Two electrons on a 3-sphere, between two solvable couplings

Two electrons on the surface of a 3-sphere in ℝ⁴ have H = −½(∇₁² + ∇₂²) + V, with V = 20/r along the chord r, for unit radius. For a radius of 20 bohr the energy is E/400 hartree. E is the lowest level of symmetry ³D°, whose states are functions of r times (x₁y₂ − x₂y₁)(z₁ + z₂) + (x₁z₂ − x₂z₁)(y₁ + y₂).

Bounds are rounded outwards (lower ones down, upper ones up), and λ's fraction of the way between the solvable couplings is rounded down. Relative errors come from the printed numbers.

Write the state as f(r) times the free state with orbital momenta 1 and 2. On f, H = 11/2 + K + V, and means ⟨…⟩ have the weight r⁴(4 − r²)^(5/2) on [0, 2]. Here Krᵏ = ¼k(k + 10) rᵏ − k(k + 3) rᵏ⁻². With V = λ/r and ε = E − 11/2, f = Σcₖrᵏ needs k(k + 3)cₖ = λcₖ₋₁ + [¼(k − 2)(k + 8) − ε]cₖ₋₂, with c₀ = 1.

To end at degree 4 the series needs ε = 14, and then c₁ = (1/4)λ, c₂ = −7/5 + (1/40)λ², c₃ = −(337/1440)λ + (1/720)λ³, c₄ = 2/5 − (125/8064)λ² + (1/20160)λ⁴ and c₅ = (8033/230400)λ − (863/1612800)λ³ + (1/806400)λ⁵. The largest zero of c₅, λ² = 863/4 + √(294921/16), λ ≈ 18.7488, gives the nodeless ground state f ≈ 1 + 4.687r + 7.388r² + 4.766r³ + 1.080r⁴.

To end at degree 5 the series needs ε = 75/4, and then c₁ = (1/4)λ, c₂ = −15/8 + (1/40)λ², c₃ = −(47/144)λ + (1/720)λ³, c₄ = 765/896 − (929/40320)λ² + (1/20160)λ⁴, c₅ = (3397/35840)λ − (1433/1612800)λ³ + (1/806400)λ⁵ and c₆ = −1615/21504 + (13175/3483648)λ² − (259/12441600)λ⁴ + (1/43545600)λ⁶. The largest zero of c₆, λ ≈ 25.8247, gives likewise f ≈ 1 + 6.456r + 14.80r² + 15.49r³ + 7.550r⁴ + 1.389r⁵.

ε(λ) is concave, being a minimum of linear functions, and λ = 20 lies at least 0.17682 of the way from 18.7488 to 25.8247, so ε ≥ 14 + 0.17682 × 19/4 ≥ 14.839. The two exact states, used as trial states, give the tangents 14 + 1.2512 × 0.68338 ≤ 14.8551 and 75/4 − 5.8247 × 0.66066 ≤ 14.9019, whose slopes are their means of 1/r.

At λ = 20 itself, take ε = 14.81, the best from a scan, and stop at degree 5, working with exact coefficients and rounding only for display:
f ≈ 1 + 5r + 8.519r² + 6.1156r³ + 1.6878r⁴ + 0.070288r⁵
(K + V − 14.81)f ≈ 0.03863r⁴ + 0.2769r⁵.
Both are positive, so Barta gives ε ≥ 14.81.
With 15 and degree 4:
f ≈ 1 + 5r + 8.5r² + (145/24)r³ + (19/12)r⁴
(K + V − 15)f ≈ −0.05208r³ − 1.583r⁴.
Their signs differ everywhere, so the mean energy is lower and ε ≤ 15.

⟨Krᵏ⟩ = 0 and ⟨r⟩ = μ = (8192/2079)/π ≈ 1.254254 give ⟨r²⟩ = 5/3, ⟨r³⟩ = (24/13)μ, ⟨r⁴⟩ = 10/3, ⟨r⁵⟩ = (256/65)μ, ⟨r⁶⟩ = 15/2, ⟨r⁷⟩ = (2048/221)μ and ⟨r⁸⟩ = 55/3, and so on. So Barta's unrounded f has ⟨f²⟩ ≈ 2195.5, mean 14.81 + 0.0421086 and variance 0.000191. The series ends at degree 5 with one change of sign at λ ≈ 14.73, where the second level is therefore at least 75/4, and it rises with λ, so Temple subtracts 0.000191/(75/4 − 14.8521086).

Against the estimate ε ≈ 14.85208490 from 14 powers:
method | ε | relative error
chord | ≥ 14.839 | 0.088%
series of degree 5 | ≥ 14.81 | 0.28%
Temple | ≥ 14.852059 | 0.00017%
better tangent | ≤ 14.8551 | 0.020%
series of degree 4 | ≤ 15 | 1.0%
mean of Barta's f | ≤ 14.852109 | 0.00016%
Hence 20.352059 ≤ E ≤ 20.352109.